Exactly solvable pieces for the mixed-spin (1, 3/2) Heisenberg model on the dice lattice

Spins 1 (A sites) and 3/2 (B sites) sit on the infinite dice lattice (the dual of the tiling 3.6.3.6). Its 2D cell has three sites (A, B1, B2), and B1(1,0) is B1 shifted by (1,0) cells. Each cell's six bonds are equivalent, with J = 1: A–B1, A–B1(1,0), A–B1(0,1), A–B2, A–B2(−1,0), A–B2(0,−1).
H = Σ J Sᵢ·Sⱼ counts each bond once, with ħ = 1. Bound the ground-state energy per site, e.

Decimal bounds are rounded outwards (lower ones down, upper ones up). Gaps and percentages come from the printed numbers.

Let c be the mean of ⟨S·S⟩ over the bonds. There are 2 bonds per site, so e = 2c. An operator inequality on a small piece, averaged over its symmetry copies, constrains c in any state. Minimizing e under such constraints gives a lower bound. A piece's sites are numbered as listed, and a sum of spins shares its letter with its quantum number.

Single bonds allow −5/2 ≤ c ≤ 3/2 for spins 1 and 3/2, so e ≥ −5, with the optimum c = −5/2.

Stars.
(a) On the six-arm star {A, B1, B2, B1(1,0), B1(0,1), B2(−1,0), B2(0,−1)}, K = S₂+…+S₇ and T = S₁+K give S₁·K = (1/2)T(T+1) − (1/2)K(K+1) − 1, with minimum −10 at (K, T) = (9, 8) (next −9 at (8, 7), then −8 at (7, 6)). Its six bonds give 6c ≥ −10, which the last optimum's −15 violates.
By (a), e = (1/3)(6c) ≥ −10/3, now at c = −5/3.

Complete multipartite pieces.
(b) On the square {A, A(1,0), B2, B1(1,0)} (opposite corners first), K = S₁+S₂, L = S₃+S₄ and T = K+L give K·L = (1/2)T(T+1) − (1/2)L(L+1) − (1/2)K(K+1), with minimum −8 at (K, L, T) = (2, 3, 1) (next −6 at (2, 2, 0) and (2, 3, 2)). Its four bonds give 4c ≥ −8, which the last optimum's −20/3 satisfies.
They gain nothing, as c = −5/3 still satisfies the one inequality kept for these pieces.

Trial states give upper bounds.
Put B1 and B2 down and A up in every cell. Then 6 of 6 bonds are antiparallel, so c = −3/2 and e ≤ −3.
On each antiparallel bond, with i up and j down, now apply exp(−2iθ SˣᵢSʸⱼ), and write s = sin θ, u = cos θ. These gates commute, and a partner of spin S shortens a site's mean spin by u^(2S). Summing 2S over a site's partners gives m = 18 (A) and 6 (B1, B2). With g = uᵐ⁻¹, a gated bond's ⟨S·S⟩ is multiplied by gᵢgⱼ + s(gᵢ + gⱼ):
  c = −(3/2)u²² − (3/2)su⁵ − (3/2)su¹⁷
At s = 0.09, c ≈ −1.629899 and e ≤ −3.2597.

Each row keeps the pieces above it, except in the last column. Gaps run from the exact fractions above to the −3.2597 of the gated state, relative to its magnitude.
pieces added | inequalities kept for these pieces (the strongest for each left side) | e ≥ | gap | e ≥ from these and single bonds
single bonds | 2 | −5.0000 | 53% | −5.0000
stars | 1 | −3.3334 | 2.3% | −3.3334
complete multipartite pieces | 1 | −3.3334 | 2.3% | −4.0000
The last column also rests on:
  for complete multipartite pieces, e = (1/2)(4c) ≥ −4

So −3.3334 ≤ e ≤ −3.2597.